Exact dimer ground states of a spin-(½, ½, ½, ½, 3/2) chain with two dimers and a lone spin per cell

Each cell n ∈ ℤ has spins aₙ, bₙ, cₙ, dₙ and fₙ of lengths ½, ½, ½, ½ and 3/2 (ħ = 1), in that order. With Tₙ = aₙ + bₙ and Uₙ = cₙ + dₙ,

H = D + λV, D = Σₙ [0.5 Tₙ² + 0.5 Uₙ²], V = Σₙ [dₙ·Tₙ + fₙ·Tₙ + fₙ·Uₙ + aₙ₊₁·Uₙ].

Singlets on these dimers have energy 0. Bracket the range −λ₋ ≤ λ ≤ λ₊ in which no state is lower.

Bounds are rounded outwards (lower ones down, upper ones up), but values after ≈ are rounded to the nearest. Percentages come from the printed bounds.

If C is a spin, or a sum of spins, outside a dimer of total spin T, and has length at most ℓ, then −r T²/2 ≤ C·T ≤ ℓ T²/2, with r = 1 for ℓ = ½ and ℓ + 1 otherwise, the triplet being the worst case. H ≥ 0 as long as each dimer's term in D pays for its terms in λV.

For λ > 0, the terms of V, grouped by dimer, obey (dₙ + fₙ)·Tₙ ≥ −3 Tₙ²/2 and (fₙ + aₙ₊₁)·Uₙ ≥ −3 Uₙ²/2, so λ₊ ≥ 1/3. H is also the sum of the translates of

0.46 T₁² + 0.04 T₂² + 0.5 U₁² + λ[d₁·T₁ + f₁·T₁ + f₁·U₁ + a₂·U₁],

which on a₁…b₂ first turns negative at |λ| = 0.3402 for total spin ½, 0.3581 for 3/2 and 0.6968 for 5/2 (and no sooner for any other), so λ₊ ≥ 0.34.

Any state with ⟨λV⟩ < 0 wins once |λ| > ⟨D⟩/|⟨V⟩|. Trial states that gained little or nothing are left out. As a product state that repeats every two cells, couple a₁ with b₁ to a singlet, so that ⟨a₁·b₁⟩ = −3/4; likewise c₂ with d₂; couple f₁ with c₁ + d₁ (spin 1) to total spin ½, pointing up, so that, for example, ⟨c₁·f₁⟩ = −5/4, ⟨fᶻ₁⟩ = 5/6 and ⟨cᶻ₁⟩ = −1/6; likewise f₂ with a₂ + b₂, pointing down. Per cell this has ⟨D⟩ = 1 and ⟨V⟩ = −91/36, so λ₊ ≤ 36/91 ≈ 0.3956. The best state of a finite run, with singlets and unpolarized lone spins elsewhere, gives λ₊ ≤ 0.3694 on a₁…f₁ (total spin ½), 0.3685 on a₁…b₂ (½), 0.3569 on c₁…f₂ (1) and 0.3565 on c₁…b₃ (0). The shares printed above for a₁…b₂ are rounded, so its optimized bound below is higher. Sharing each term among its copies in a cluster, equally or optimally, gives these lower bounds on λ₊:

best cluster tried of each length | equal shares | optimized | short of 0.3565 by | time
a₁…a₂ | 0.333 | 0.333 | 6.6% | 0.02 s
a₁…b₂ | 0.191 | 0.341 | 4.3% | 0.02 s
c₁…f₂ | 0.325 | 0.344 | 3.5% | 0.06 s
c₁…a₃ | 0.333 | 0.3518 | 1.3% | 0.2 s
b₁…a₃ | 0.333 | 0.3518 | 1.3% | 0.6 s
a₁…a₃ | 0.333 | 0.3537 | 0.79% | 7 s

So 0.3537 ≤ λ₊ ≤ 0.3565. The lower bound comes from the row a₁…a₃, and the upper from the finite run c₁…b₃, by separate certificates that are not printed.

For λ < 0, the terms of −V, grouped by dimer, obey −(dₙ + fₙ)·Tₙ ≥ −2 Tₙ²/2 and −(fₙ + aₙ₊₁)·Uₙ ≥ −2 Uₙ²/2, so λ₋ ≥ 1/2.

As a product state that repeats every cell, point a₁, b₁, c₁, d₁, f₁ up. Per cell this has ⟨D⟩ = 2 and ⟨V⟩ = 4, so λ₋ ≤ 1/2. So λ₋ = 1/2 exactly.